Consistent marginals for the spin-(1, 1, ½) XXZ period-three chain with single-ion anisotropy

Each cell n ∈ ℤ has spins aₙ, bₙ and cₙ of lengths 1, 1 and ½ (ħ = 1), and

H = Σₙ [aˣₙbˣₙ + aʸₙbʸₙ − 0.5 aᶻₙbᶻₙ + 1.5 (bˣₙcˣₙ + bʸₙcʸₙ) − 0.75 bᶻₙcᶻₙ + 0.75 (cˣₙaˣₙ₊₁ + cʸₙaʸₙ₊₁) − 0.375 cᶻₙaᶻₙ₊₁ + (aᶻₙ)² + (bᶻₙ)²].

Bound the ground-state energy per cell, e, by requiring a cluster's density matrix to look translation invariant.

Gaps and percentages come from the printed, rounded numbers, unless stated otherwise.

On the consecutive sites a₁, b₁, c₁, a₂, b₂ (written a₁…b₂), sharing each term equally among its copies gives

K = (1/2) [aˣ₁bˣ₁ + aʸ₁bʸ₁ + aˣ₂bˣ₂ + aʸ₂bʸ₂ + (aᶻ₁)² + (aᶻ₂)² + (bᶻ₁)² + (bᶻ₂)²] − (1/4) (aᶻ₁bᶻ₁ + aᶻ₂bᶻ₂) + (3/2) (bˣ₁cˣ₁ + bʸ₁cʸ₁) − (3/4) bᶻ₁cᶻ₁ + (3/4) (cˣ₁aˣ₂ + cʸ₁aʸ₂) − (3/8) cᶻ₁aᶻ₂,

whose translates add up to H. The lowest sectors of K begin at −1.5927 for total Sᶻ = ±½ (35 states), −1.286 for ±3/2 (26) and −0.766 for ±5/2 (14). So e ≥ −1.5927 (bounds are verified and rounded outwards). Averaged over translations, the true state has the same reduced density matrix (marginal) on a₁b₁ and a₂b₂, and minimizing ⟨K⟩ under that condition raises the bound to −1.5594. To see what matters, each row below requires one more operator to have the same mean on all its copies in the cluster. Each was picked for its gain and simplicity, from up to 13 tried at that step. Any last rows that gained almost nothing are left out.

operator | copies' means in the previous optimal density matrix | e ≥ | part of the full gain so far | lost if only this row is dropped (from unrounded values)
(bᶻₙ)² | 0.34, 0.21 | −1.5739 | 56% | 84%
aˣₙbˣₙ + aʸₙbʸₙ | −0.98, −1.12 | −1.5623 | 91% | 8%
(aᶻₙ)² | 0.251, 0.289 | −1.5597 | 99% | 8%

The multipliers of these conditions add terms that cancel between translates. Rounded, they give the certificate

K′ = 0.6 (aˣ₁bˣ₁ + aʸ₁bʸ₁) + 0.4 (aˣ₂bˣ₂ + aʸ₂bʸ₂) − 0.25 aᶻ₁bᶻ₁ − 0.25 aᶻ₂bᶻ₂ + 1.5 (bˣ₁cˣ₁ + bʸ₁cʸ₁) − 0.75 bᶻ₁cᶻ₁ + 0.75 (cˣ₁aˣ₂ + cʸ₁aʸ₂) − 0.375 cᶻ₁aᶻ₂ + 0.4 (aᶻ₁)² + 0.6 (aᶻ₂)² + 0.9 (bᶻ₁)² + 0.1 (bᶻ₂)².

The lowest sectors of K′ begin at −1.56043 for total Sᶻ = ±½, −1.377 for ±3/2 and −0.930 for ±5/2. So e ≥ −1.5605. The last row's −1.5597 uses the multipliers before rounding, and the full −1.5594 uses all the conditions, in separate certificates.

On c₁…c₃, equal shares give −1.5499, and equal marginals on c₁…c₂ and c₂…c₃ give −1.5369.

operator | copies' means in the previous optimal density matrix | e ≥ | part of the full gain so far | lost if only this row is dropped (from unrounded values)
cˣₙaˣₙ₊₁ + cʸₙaʸₙ₊₁ | −0.55, −0.46 | −1.5451 | 37% | 28%
bˣₙcˣₙ + bʸₙcʸₙ | −0.551, −0.605 | −1.5408 | 70% | 26%
aˣₙcˣₙ + aʸₙcʸₙ | 0.475, 0.516 | −1.5392 | 82% | 11%
cˣₙbˣₙ₊₁ + cʸₙbʸₙ₊₁ | 0.477, 0.433 | −1.5378 | 93% | 3%
(bᶻₙ)² | 0.317, 0.307 | −1.5375 | 95% | 4%
(aᶻₙ)²(bᶻₙ)² | 0.126, 0.133 | −1.5373 | 97% | 2%

Rounded, the multipliers of these conditions give

K″ = 0.5 (aˣ₂bˣ₂ + aʸ₂bʸ₂) + 0.5 (aˣ₃bˣ₃ + aʸ₃bʸ₃) − 0.25 aᶻ₂bᶻ₂ − 0.25 aᶻ₃bᶻ₃ + 0.95 (bˣ₂cˣ₂ + bʸ₂cʸ₂) + 0.55 (bˣ₃cˣ₃ + bʸ₃cʸ₃) − 0.375 bᶻ₂cᶻ₂ − 0.375 bᶻ₃cᶻ₃ + 0.25 (cˣ₁aˣ₂ + cʸ₁aʸ₂) + 0.5 (cˣ₂aˣ₃ + cʸ₂aʸ₃) − 0.1875 cᶻ₁aᶻ₂ − 0.1875 cᶻ₂aᶻ₃ + 0.5 (aᶻ₂)² + 0.5 (aᶻ₃)² + 0.6 (bᶻ₂)² + 0.4 (bᶻ₃)² − 0.1 (aˣ₂cˣ₂ + aʸ₂cʸ₂) + 0.1 (aˣ₃cˣ₃ + aʸ₃cʸ₃) + 0.05 (cˣ₁bˣ₂ + cʸ₁bʸ₂) − 0.05 (cˣ₂bˣ₃ + cʸ₂bʸ₃) − 0.05 (aᶻ₂)²(bᶻ₂)² + 0.05 (aᶻ₃)²(bᶻ₃)².

The lowest sectors of K″ begin at −1.5376 for total Sᶻ = ±½, −1.452 for ±3/2 and −1.160 for ±5/2. So e ≥ −1.5376. The last row's −1.5373 uses the multipliers before rounding, and the full −1.5369 uses all the conditions, in separate certificates.

Matrix-product states of bond dimension χ give e ≤ −1.471 (χ = 2), −1.505 (χ = 4) and −1.508 (χ = 8 to 32). The best product state found has −1.286, so the correlation energy is about 0.222. The table's three lower bounds impose no condition, equal means for the terms of H, and equal marginals. The gap from the third to −1.508 is given relative to the correlation energy.

best cluster tried of each length | states | no condition | terms of H | marginals | gap | time
a₁…a₂ | 54 | −1.604 | −1.592 | −1.592 | 38% | 0.07 s
a₁…b₂ | 162 | −1.5927 | −1.5597 | −1.5594 | 23% | 0.2 s
a₁…c₂ | 324 | −1.589 | −1.5597 | −1.5594 | 23% | 0.3 s
c₁…c₃ | 648 | −1.5499 | −1.5372 | −1.5369 | 13% | 2 s

Hence −1.5369 ≤ e ≤ −1.508. The lower bound comes from the marginals on c₁…c₃, by a separate certificate that is not printed. On c₁…c₃, operators outside H close 1% of the gap left at −1.5372.

uncertified mean | optimum on 5 spins | on 7 | trial state
aˣₙbˣₙ + aʸₙbʸₙ | −1.060 | −1.050 | −1.045
aᶻₙbᶻₙ | −0.125 | −0.119 | −0.118
bˣₙcˣₙ + bʸₙcʸₙ | −0.574 | −0.574 | −0.564
bᶻₙcᶻₙ | −0.092 | −0.092 | −0.087
cˣₙaˣₙ₊₁ + cʸₙaʸₙ₊₁ | −0.496 | −0.483 | −0.457
cᶻₙaᶻₙ₊₁ | −0.054 | −0.049 | −0.041
(aᶻₙ)² | 0.273 | 0.277 | 0.275
(bᶻₙ)² | 0.308 | 0.312 | 0.311

The optimum has entropy 1.00 bits on a₁…b₂ but 1.28 on a₁b₁, a drop that no translation-invariant state can have. On c₁…c₃ the drop is 0.52 bits.

With coefficient g on O = (aᶻₙ)² + (bᶻₙ)², equal marginals within c₁…c₃ and freshly optimized trial states with χ ≤ 16 give:

g | e ≥ | e ≤ | product state | gap | ⟨O⟩ at the optimum | in the trial state
0.25 | −2.062 | −2.034 | −1.885 | 19% | 0.814 | 0.819
0.5 | −1.868 | −1.839 | −1.665 | 17% | 0.736 | 0.739
1 | −1.5369 | −1.508 | −1.286 | 13% | 0.589 | 0.586
1.5 | −1.275 | −1.249 | −0.981 | 9.7% | 0.463 | 0.456
2 | −1.070 | −1.048 | −0.746 | 7.3% | 0.360 | 0.352